Particular solutions in a notched heptagon

The vertices are A(6, 0), B(8, 4), C(5, 8), D(0, 6), E(2, 4), F(0, 2) and G(2, 1), anticlockwise. Enclose the lowest eigenvalues of the continuum −∇² with hard walls.

Bounds are rounded outwards (lower ones down, upper ones up), and the relative error ε is rounded up.

In polar coordinates about a corner, with θ = 0 on the next side and continuous across the polygon, write [ν] = J_ν(0.722r) sin νθ. If ν is a multiple of 180°/angle, this vanishes on both adjacent sides. The sum u of the terms below solves −∇²u = 0.722²u exactly, and is fitted to be small on the walls. Every fit starts from an accurate finite-element estimate of the level.

corner | angle | terms | r, θ at (4.5, 4) | value there
A | 102.53° | 3.4[1.756] + 6.72[3.511] | 4.272, 47.1° | 2.023
B | 116.57° | 1.53[1.544] − 1.66[3.088] | 3.500, 53.1° | 0.697
C | 105.07° | 0.52[1.713] + 4.16[3.426] | 4.031, 61.1° | −0.171
D | 66.80° | 0.65[2.695] | 4.924, 21.0° | 0.238
E | 270° | 1.18[2/3] + 0.94[4/3] − 1.43[2] − 4.79[8/3] − 0.38[10/3] + 4.67[4] | 2.500, 135.0° | 1.124
F | 71.57° | −3.75[2.515] | 4.924, 50.5° | −1.363
G | 167.47° | −0.96[1.075] − 3.47[2.150] + 0.96[3.224] | 3.905, 64.2° | −1.541

side | u at its midpoint, corner by corner | proved bound on its size along the side
AB | −1.527 + 0.025 + 3.262 − 0.792 − 0.961 = 0.007 | 0.024
BC | 2.9659 + 0.2035 − 2.6993 − 0.1815 − 0.2801 = 0.0085 | 0.018
CD | −1.084 − 0.675 + 0.088 + 1.190 + 0.480 = −0.001 | 0.030
DE | −2.838 − 0.655 + 1.148 + 0.966 + 1.360 = −0.019 | 0.037
EF | −1.869 − 0.182 + 1.726 − 0.147 + 0.462 = −0.010 | 0.032
FG | −0.265 + 0.014 + 1.080 − 0.271 − 0.554 = 0.004 | 0.021
GA | 0.8604 − 0.7966 − 0.0852 + 0.4381 − 0.4113 = 0.0054 | 0.014

On the disc of radius 2.5 about (4.5, 4), the angular mean of u is 1.007 J₀(0.722r), whose square integrates to 1.007²π×2.5²(J₀² + J₁²), with J₀ = 0.337 and J₁ = 0.582 at the rim. So ‖u‖ ≥ 3.00. Then ε = (wall maximum)√area/‖u‖ ≤ 0.037√40/3.00 ≤ 0.079, and Moler–Payne puts a level between 0.722²/(1 ± ε), in [0.483, 0.566]. It is λ₁, since finite elements prove λ₂ ≥ 1.15. Longer sums, with the wavenumber refitted, give:

terms | relative error ε | lower | upper | time
24 | 0.012 | 0.517 | 0.530 | 0.3 s
32 | 0.00039 | 0.52313 | 0.52355 | 0.4 s
40 | 7.9×10⁻⁵ | 0.523301 | 0.523384 | 0.5 s
48 | 1.1×10⁻⁵ | 0.523336 | 0.523349 | 0.6 s

With one corner left out and all 40 terms placed at the others, ε is 0.51 without E (ν = 2/3), 0.012 without B (ν = 1.544), 0.0086 without G (ν = 1.075), 0.0047 without C (ν = 1.713), 0.0032 without A (ν = 1.756), 0.00028 without F (ν = 2.515) and 0.00019 without D (ν = 2.695).

Higher levels are enclosed in the same way, and numbered by finite-element bounds on their neighbours.

level | the one before ≤ | the next ≥ | ε, 48 terms | enclosure
2 | 0.524 | 1.39 | 2.0×10⁻⁵ | 1.163458 to 1.163506
3 | 1.17 | 2.06 | 9.8×10⁻⁵ | 1.41599 to 1.41628
4 | 1.42 | 2.22 | 8.9×10⁻⁵ | 2.09190 to 2.09228